A ground-state bootstrap for the bond-alternating XXZ chain

Each cell n ∈ ℤ has two spins ½, with Pauli matrices (Xₙ, Yₙ, Zₙ) and (X′ₙ, Y′ₙ, Z′ₙ), and

H = Σₙ [XₙX′ₙ + YₙY′ₙ + ZₙZ′ₙ + 1.5 (X′ₙXₙ₊₁ + Y′ₙYₙ₊₁) + 2 Z′ₙZₙ₊₁].

Without a trial state, bound ⟨Z′ₙZₙ₊₁⟩ and the energy per cell, e, in every translation-invariant ground state.

Bounds are rounded outwards (lower ones down, upper ones up). Widths and percentages come from the printed bounds.

A ground state is stationary and no local operator A can lower its energy, so ⟨[H, A]⟩ = 0 and ⟨A†[H, A]⟩ ≥ 0. For example,

[H, Xₙ] = 2i(−1.5Y′ₙ₋₁Zₙ + 2Z′ₙ₋₁Yₙ + YₙZ′ₙ − ZₙY′ₙ),
[H, Zₙ] = 2i(−1.5X′ₙ₋₁Yₙ + 1.5Y′ₙ₋₁Xₙ + XₙY′ₙ − YₙX′ₙ),
[H, X′ₙ] = 2i(−YₙZ′ₙ + ZₙY′ₙ + 2Y′ₙZₙ₊₁ − 1.5Z′ₙYₙ₊₁),
[H, Z′ₙ] = 2i(−XₙY′ₙ + YₙX′ₙ + 1.5X′ₙYₙ₊₁ − 1.5Y′ₙXₙ₊₁).

A semidefinite program over locally translation-invariant density matrices on four spins (ordered 1, 1′, 2, …) gives only ⟨Z′ₙZₙ₊₁⟩ ≤ 1. Each line adds one equation, or the real part of one inequality, rescaled and with its strings translated to the origin. It was picked for its gain and brevity, from up to 12 violated ones tried at that step. Its value at the previous optimum and the program's new bound follow.
- A = Y₂ + iZ′₁X₂: ⟨2X₁X′₁ + 2Y₁Y′₁ + 2Z₁Z′₁ + 3X′₁X₂ − 3Y′₁Y₂ + 4Z′₁Z₂ + 2Z′₁Z′₂⟩ ≤ −4 (was 4.00), and now ⟨Z′ₙZₙ₊₁⟩ ≤ 0.976.
- A = X′₁ − X₂ − iY′₁Z₂: ⟨4X₁X′₁ + 6Y₁Y′₁ + 6Z₁Z′₁ − 14X′₁X₂ + 17Y′₁Y₂ + 18Z′₁Z₂ + 4Z₁Z₂ + 4Y′₁Y′₂⟩ ≤ −14 (was 34.45), and now ⟨Z′ₙZₙ₊₁⟩ ≤ 0.375.
- A = X₁X′₁ + 3Y₁Y′₁: ⟨27X′₁X₂ + 3Y′₁Y₂ + 40Z′₁Z₂ − 12Z₁Z₂ − 12Z′₁Z′₂⟩ ≤ 0 (was 28.40), and now ⟨Z′ₙZₙ₊₁⟩ ≤ 0.113.
- A = Y′₁ − Y₂ + iX′₁Z₂: ⟨6X₁X′₁ + 4Y₁Y′₁ + 6Z₁Z′₁ + 17X′₁X₂ − 14Y′₁Y₂ + 18Z′₁Z₂ + 4Z₁Z₂ + 4X′₁X′₂⟩ ≤ −14 (was −7.96), and now ⟨Z′ₙZₙ₊₁⟩ ≤ 0.084.

Starting afresh from e ≤ 3.001:
- A = 2X′₁ − iY′₁Z₂: ⟨4X₁X′₁ + 10Y₁Y′₁ + 10Z₁Z′₁ − 12X′₁X₂ + 15Y′₁Y₂ + 20Z′₁Z₂ + 8Z₁Z₂⟩ ≤ −16 (was 38.00), and now e ≤ 1.382.
- A = 2Z′₁ − Z₂ + 2iY′₁X₂: ⟨18X₁X′₁ + 18Y₁Y′₁ + 16Z₁Z′₁ + 39X′₁X₂ + 39Y′₁Y₂ − 36Z′₁Z₂ + 16X₁X₂ + 8Y′₁Y′₂⟩ ≤ −36 (was 118.75), and now e ≤ 1.009.
- A = 2Y′₁ − 2Y₂ − iZ′₁X₂: ⟨18X₁X′₁ + 4Y₁Y′₁ + 18Z₁Z′₁ + 59X′₁X₂ − 28Y′₁Y₂ + 60Z′₁Z₂ + 8X₁X₂ + 8Z′₁Z′₂⟩ ≤ −28 (was 116.38), and now e ≤ −1.271.
The short conditions tried left ⟨Z′ₙZₙ₊₁⟩ ≥ −1 almost or wholly unchanged.

The state may be averaged over complex conjugation and over the Pauli strings that commute with H, which settles many equations. With the remaining ones that fit the window (for single strings A within it), and the inequalities of all A on k adjacent spins, the bounds are as follows. Widths are those of e, relative to the estimate |e| ≈ 5.26887 from the trial state below.

spins | k | equations | ⟨Z′ₙZₙ₊₁⟩ | e | width / |e| | time
3 | 1 | 0 | −1 to 0.812 | −5.576 to 0.001 | 106% | 0.06 s
4 | 2 | 0 | −1 to −0.298 | −5.576 to −4.082 | 28% | 0.1 s
5 | 3 | 12 | −0.965 to −0.701 | −5.336 to −4.805 | 10% | 0.5 s
6 | 4 | 36 | −0.963 to −0.906 | −5.336 to −5.233 | 2.0% | 16 s

A matrix-product state of bond dimension 32 has ⟨Z′ₙZₙ₊₁⟩ = −0.9407 and proves e ≤ −5.26887. On six spins:

conditions | ⟨Z′ₙZₙ₊₁⟩
equations only | −0.973 to 1
equations, k = 1 | −0.973 to 0.585
equations, k = 2 | −0.963 to −0.615
equations, k = 3 | −0.963 to −0.768
equations, k = 4 | −0.963 to −0.906
e ≤ −5.26887 only | −0.980 to −0.796
equations, k = 4, e ≤ −5.26887 | −0.952 to −0.906

The interval from commutators, of width 0.057, is 3.2 times narrower than the one from the trial energy, of width 0.184. On six spins positivity alone gives e ≥ −5.336, and commutators add nothing to these digits. Without a trial state, the best bounds are −0.963 ≤ ⟨Z′ₙZₙ₊₁⟩ ≤ −0.906 and −5.336 ≤ e ≤ −5.233. They come from the first table's row for six spins. The programs' certificates are not printed.